Kerr modes with hopping on a graph of five sites and six bonds

The a are boson annihilation operators, with no limit on the numbers n = a†a. Enclose the lowest eigenvalue E₀ of
  (a) H = 6a₁†a₁ + 2a₂†a₂ + 2a₃†a₃ + 6a₄†a₄ + 2a₅†a₅ + a₁†²a₁² + 3a₂†²a₂² + 3a₃†²a₃² + a₄†²a₄² + a₅†²a₅² − (a₂†a₁ + a₃†a₁ + 2a₁² + 3a₃†a₂ + 3a₄†a₂ + 6a₂² + 3a₄†a₃ + 6a₃² + a₅†a₄ + 2a₄² + 8a₅² + h.c.)
  (b) H = 2a₁†a₁ + 4a₂†a₂ + 4a₃†a₃ + 4a₄†a₄ − 2a₅†a₅ + 2a₁†²a₁² + 2a₂†²a₂² + 2a₃†²a₃² + 3a₄†²a₄² + 3a₅†²a₅² − (4a₂†a₁ + 4a₃†a₁ + 4a₁² + 4a₃†a₂ + 4a₄†a₂ + 6a₂² + 4a₄†a₃ + 6a₃² + 6a₅†a₄ + 6a₄² + 4a₅² + h.c.)
  (c) H = −2a₁†a₁ + 6a₂†a₂ + 6a₃†a₃ − 2a₄†a₄ + 6a₅†a₅ + 3a₁†²a₁² + a₂†²a₂² + a₃†²a₃² + 2a₄†²a₄² + 2a₅†²a₅² − (2a₂†a₁ + 2a₃†a₁ + 12a₁² + 2a₃†a₂ + 2a₄†a₂ + 3a₂² + 2a₄†a₃ + 3a₃² + 3a₅†a₄ + 12a₄² + 12a₅² + h.c.)

Bounds are rounded outwards (lower ones down, upper ones up). Percentages come from the rounded numbers as printed.

(a) With |A|² = A†A, put each term that changes the n's into a square:
  (1/4)|4a₁ − a₂|² = 4a₁†a₁ + (1/4)a₂†a₂ − (a₂†a₁ + h.c.)
  (1/2)|2a₁ − a₃|² = 2a₁†a₁ + (1/2)a₃†a₃ − (a₃†a₁ + h.c.)
  3|a₂ − a₃|² = 3a₂†a₂ + 3a₃†a₃ − (3a₃†a₂ + h.c.)
  (1/4)|3a₂ − 4a₄|² = (9/4)a₂†a₂ + 4a₄†a₄ − (3a₄†a₂ + h.c.)
  3|a₃ − a₄|² = 3a₃†a₃ + 3a₄†a₄ − (3a₄†a₃ + h.c.)
  (1/2)|a₄ − 2a₅|² = (1/2)a₄†a₄ + 2a₅†a₅ − (a₅†a₄ + h.c.)
  |−2 + a₁²|² = 4 + a₁†²a₁² − (2a₁² + h.c.)
  (3/5)|−5 + 2a₂²|² = 15 + (12/5)a₂†²a₂² − (6a₂² + h.c.)
  (1/4)|−8 + 3a₃²|² = 16 + (9/4)a₃†²a₃² − (6a₃² + h.c.)
  (2/3)|−3 + a₄²|² = 6 + (2/3)a₄†²a₄² − (2a₄² + h.c.)
  |−8 + a₅²|² = 64 + a₅†²a₅² − (8a₅² + h.c.)
Since a†²a² = n(n − 1), what is left is −105 and a function of each whole number n:
  nothing on site 1
  (3/5)n₂(n₂ − 1) − (7/2)n₂ ≥ −69/10, at n₂ = 3
  (3/4)n₃(n₃ − 1) − (9/2)n₃ ≥ −9, at n₃ = 3
  (1/3)n₄(n₄ − 1) − (3/2)n₄ ≥ −5/2, at n₄ = 3
  nothing on site 5
The squares are nonnegative, so adding all this gives E₀ ≥ −617/5 = −123.4.

For an upper bound, take coherent states with α = (1, 1.6, 1.6, 1.6, 2.8), which replace each a and a† by its α. Then ⟨H⟩ = 6 + 2·2.56 + 2·2.56 + 6·2.56 + 2·7.84 + 1 + 3·6.5536 + 3·6.5536 + 6.5536 + 61.4656 − 2·1.6 − 2·1.6 − 4 − 6·2.56 − 6·2.56 − 12·2.56 − 6·2.56 − 12·2.56 − 2·4.48 − 4·2.56 − 16·7.84 = −106.9392.

Hence −123.4 ≤ E₀ ≤ −106.9392, a gap of 15% of the trial energy's depth below the vacuum (at 0).

(b) Take
  4|a₁ − a₂|² = 4a₁†a₁ + 4a₂†a₂ − (4a₂†a₁ + h.c.)
  4|a₁ − a₃|² = 4a₁†a₁ + 4a₃†a₃ − (4a₃†a₁ + h.c.)
  4|a₂ − a₃|² = 4a₂†a₂ + 4a₃†a₃ − (4a₃†a₂ + h.c.)
  4|a₂ − a₄|² = 4a₂†a₂ + 4a₄†a₄ − (4a₄†a₂ + h.c.)
  4|a₃ − a₄|² = 4a₃†a₃ + 4a₄†a₄ − (4a₄†a₃ + h.c.)
  6|a₄ − a₅|² = 6a₄†a₄ + 6a₅†a₅ − (6a₅†a₄ + h.c.)
  |−4 + a₁²|² = 16 + a₁†²a₁² − (4a₁² + h.c.)
  (6/5)|−5 + a₂²|² = 30 + (6/5)a₂†²a₂² − (6a₂² + h.c.)
  (6/5)|−5 + a₃²|² = 30 + (6/5)a₃†²a₃² − (6a₃² + h.c.)
  (3/7)|−7 + 2a₄²|² = 21 + (12/7)a₄†²a₄² − (6a₄² + h.c.)
  (2/5)|−5 + 2a₅²|² = 10 + (8/5)a₅†²a₅² − (4a₅² + h.c.)
What is left is −107 and
  n₁(n₁ − 1) − 6n₁ ≥ −12, at n₁ = 3
  (4/5)n₂(n₂ − 1) − 8n₂ ≥ −24, at n₂ = 5
  (4/5)n₃(n₃ − 1) − 8n₃ ≥ −24, at n₃ = 5
  (9/7)n₄(n₄ − 1) − 10n₄ ≥ −172/7, at n₄ = 4
  (7/5)n₅(n₅ − 1) − 8n₅ ≥ −78/5, at n₅ = 3
So E₀ ≥ −7251/35 ≥ −207.1715.

For an upper bound, take coherent states with α = (2, 2.2, 2.2, 2, 1.6). Then ⟨H⟩ = 2·4 + 4·4.84 + 4·4.84 + 4·4 − 2·2.56 + 2·16 + 2·23.4256 + 2·23.4256 + 3·16 + 3·6.5536 − 8·4.4 − 8·4.4 − 8·4 − 8·4.84 − 8·4.4 − 12·4.84 − 8·4.4 − 12·4.84 − 12·3.2 − 12·4 − 8·2.56 = −183.5968.

Hence −207.1715 ≤ E₀ ≤ −183.5968, a gap of 13% of the trial energy's depth below the vacuum (at 0).

(c) Take
  2|a₁ − a₂|² = 2a₁†a₁ + 2a₂†a₂ − (2a₂†a₁ + h.c.)
  2|a₁ − a₃|² = 2a₁†a₁ + 2a₃†a₃ − (2a₃†a₁ + h.c.)
  2|a₂ − a₃|² = 2a₂†a₂ + 2a₃†a₃ − (2a₃†a₂ + h.c.)
  (1/3)|3a₂ − 2a₄|² = 3a₂†a₂ + (4/3)a₄†a₄ − (2a₄†a₂ + h.c.)
  (1/3)|3a₃ − 2a₄|² = 3a₃†a₃ + (4/3)a₄†a₄ − (2a₄†a₃ + h.c.)
  (3/2)|a₄ − 2a₅|² = (3/2)a₄†a₄ + 6a₅†a₅ − (3a₅†a₄ + h.c.)
  (12/5)|−5 + a₁²|² = 60 + (12/5)a₁†²a₁² − (12a₁² + h.c.)
  (3/14)|−7 + 2a₂²|² = 21/2 + (6/7)a₂†²a₂² − (3a₂² + h.c.)
  (3/14)|−7 + 2a₃²|² = 21/2 + (6/7)a₃†²a₃² − (3a₃² + h.c.)
  (3/2)|−8 + a₄²|² = 96 + (3/2)a₄†²a₄² − (12a₄² + h.c.)
  2|−6 + a₅²|² = 72 + 2a₅†²a₅² − (12a₅² + h.c.)
What is left is −249 and
  (3/5)n₁(n₁ − 1) − 6n₁ ≥ −18, at n₁ = 5
  (1/7)n₂(n₂ − 1) − n₂ ≥ −16/7, at n₂ = 4
  (1/7)n₃(n₃ − 1) − n₃ ≥ −16/7, at n₃ = 4
  (1/2)n₄(n₄ − 1) − (37/6)n₄ ≥ −133/6, at n₄ = 7
  nothing on site 5
So E₀ ≥ −293.7381.

For an upper bound, take coherent states with α = (2.2, 2, 2, 2.8, 2.4). Then ⟨H⟩ = −2·4.84 + 6·4 + 6·4 − 2·7.84 + 6·5.76 + 3·23.4256 + 16 + 16 + 2·61.4656 + 2·33.1776 − 4·4.4 − 4·4.4 − 24·4.84 − 4·4 − 4·5.6 − 6·4 − 4·5.6 − 6·4 − 6·6.72 − 24·7.84 − 24·5.76 = −278.1168.

Hence −293.7381 ≤ E₀ ≤ −278.1168, a gap of 5.6% of the trial energy's depth below the vacuum (at 0).